Temple's inequality by Wick ordering in two dimensions

(a) A particle in two dimensions has H = −∇² + V with V = x⁴/5 + y⁴/10 − xy²/10 + x² + 4y² (ħ²/2m = 1). E₀ is its lowest energy. Enclose E₀ from the mean and variance of H in a Gaussian.
(b) As in (a), with V = x⁴/4 + y⁴/10 − xy²/10 + x² + 4y².
(c) As in (a), with V = x⁴ + y⁴/10 − xy²/10 + x² + 4y².

Bounds are rounded outwards (lower ones down, upper ones up), and energy variances are rounded up. Gaps and percentages come from the rounded numbers as printed.

(a) The ground state is unchanged by every reversal of coordinates that keeps V; let E₁ be the next such level. With V₀ = 25x²/16 + 4y²,
  V − V₀ = (1/5)(x² − y²/12 − 17/12)² + (71/720)(y² − 6x/71 − 38/71)² + (1/30)(xy − 5y/4)² + (59/17040)(x − 76/59)² + y²/160 − 411/944
V₀'s first such excited state is the one that grows as x times its Gaussian, at 5/4 + 2 + 5/2 = 23/4, so E₁ ≥ 23/4 − 411/944 > 53/10 = ρ. If E₁ ≥ ρ, then (H − E₀)(H − ρ) ≥ 0, so a state of mean energy η < ρ and variance σ² gives Temple's bounds η − σ²/(ρ − η) ≤ E₀ ≤ η.

If a Gaussian φ² gives x the variance α, the Wick powers :x²: = x² − α, :x³: = x³ − 3αx and :x⁴: = x⁴ − 6αx² + 3α² are orthogonal, with ⟨(:xⁿ:)²⟩ = n!αⁿ. Mixed powers are their products. In them, the constant term of Hφ/φ is η and the rest gives σ².

Take φ = e^(−5x²/8 − y²), with variances (2/5, 1/4). Then
  Hφ/φ = x⁴/5 + y⁴/10 − xy²/10 − 9x²/16 + 13/4
    = (1/5):x⁴: + (1/10):y⁴: − (1/10):xy²: − (33/400):x²: + (3/20):y²: − (1/40):x: + 12559/4000
  σ² = (1/5)²(384/625) + (1/10)²(3/32) + (1/10)²(1/20) + (33/400)²(8/25) + (3/20)²(1/8) + (1/40)²(2/5) ≤ 0.0313
with 79% of that from :x⁴:. So η = 12559/4000 and E₀ ≥ 12559/4000 − 0.0313/(53/10 − 12559/4000) > 3.1252.

So 3.1252 ≤ E₀ ≤ 3.1398, a gap of 0.47% of the zero-point energy. Numerically (uncertified) E₀ ≈ 3.13650. On the same scale the lower bound misses it by 0.36%, and the upper by 0.11%.

(b) With V₀ = 16x²/9 + 4y²,
  V − V₀ = (1/4)(x² − y²/10 − 14/9)² + (39/400)(y² − 320/351)² + (1/20)(xy − y)² + y²/20 − 2167/3159
V₀'s first such excited state is the one that grows as x times its Gaussian, at 4/3 + 2 + 8/3 = 6, so E₁ ≥ 6 − 2167/3159 > 53/10 = ρ.

Take φ = e^(−3x²/4 − y²), with variances (1/3, 1/4). Then
  Hφ/φ = x⁴/4 + y⁴/10 − xy²/10 − 5x²/4 + 7/2
    = (1/4):x⁴: + (1/10):y⁴: − (1/10):xy²: − (3/4):x²: + (3/20):y²: − (1/40):x: + 1529/480
  σ² = (1/4)²(8/27) + (1/10)²(3/32) + (1/10)²(1/24) + (3/4)²(2/9) + (3/20)²(1/8) + (1/40)²(1/3) ≤ 0.148
with 84% of that from :x²:. So η = 1529/480 and E₀ ≥ 1529/480 − 0.148/(53/10 − 1529/480) > 3.1154.

Take φ = e^(−5x²/8 − y²), with variances (2/5, 1/4). Then
  Hφ/φ = x⁴/4 + y⁴/10 − xy²/10 − 9x²/16 + 13/4
    = (1/4):x⁴: + (1/10):y⁴: − (1/10):xy²: + (3/80):x²: + (3/20):y²: − (1/40):x: + 2531/800
  σ² = (1/4)²(384/625) + (1/10)²(3/32) + (1/10)²(1/20) + (3/80)²(8/25) + (3/20)²(1/8) + (1/40)²(2/5) ≤ 0.0434
with 88% of that from :x⁴:. So η = 2531/800 and E₀ ≥ 2531/800 − 0.0434/(53/10 − 2531/800) > 3.1434.

So 3.1434 ≤ E₀ ≤ 3.1638, a gap of 0.65% of the zero-point energy. Numerically (uncertified) E₀ ≈ 3.16012. On the same scale the lower bounds 3.1154 and 3.1434 miss it by 1.4% and 0.53%, and the upper bounds 3.1855 and 3.1638 by 0.80% and 0.12%.

(c) With V₀ = 9x²/4 + 4y²,
  V − V₀ = (x² − 19/24)² + (1/10)(y² − x/2)² + 37x²/120 − 361/576
V₀'s first such excited state is the one that grows as x times its Gaussian, at 3/2 + 2 + 3 = 13/2, so E₁ ≥ 13/2 − 361/576 > 29/5 = ρ.

Take φ = e^(−x² − y²), with variances (1/4, 1/4). Then
  Hφ/φ = x⁴ + y⁴/10 − xy²/10 − 3x² + 4
    = :x⁴: + (1/10):y⁴: − (1/10):xy²: − (3/2):x²: + (3/20):y²: − (1/40):x: + 553/160
  σ² = (3/32) + (1/10)²(3/32) + (1/10)²(1/32) + (3/2)²(1/8) + (3/20)²(1/8) + (1/40)²(1/4) ≤ 0.38
with 74% of that from :x²:. So η = 553/160 and E₀ ≥ 553/160 − 0.38/(29/5 − 553/160) > 3.294.

Take φ = e^(−5x²/6 − y²), with variances (3/10, 1/4). Then
  Hφ/φ = x⁴ + y⁴/10 − xy²/10 − 16x²/9 + 11/3
    = :x⁴: + (1/10):y⁴: − (1/10):xy²: + (1/45):x²: + (3/20):y²: − (1/40):x: + 8213/2400
  σ² = (243/1250) + (1/10)²(3/32) + (1/10)²(3/80) + (1/45)²(9/50) + (3/20)²(1/8) + (1/40)²(3/10) ≤ 0.199
with 98% of that from :x⁴:. So η = 8213/2400 and E₀ ≥ 8213/2400 − 0.199/(29/5 − 8213/2400) > 3.338.

So 3.338 ≤ E₀ ≤ 3.423, a gap of 2.5% of the zero-point energy. Numerically (uncertified) E₀ ≈ 3.4106. On the same scale the lower bounds 3.294 and 3.338 miss it by 3.4% and 2.1%, and the upper bounds 3.457 and 3.423 by 1.4% and 0.36%.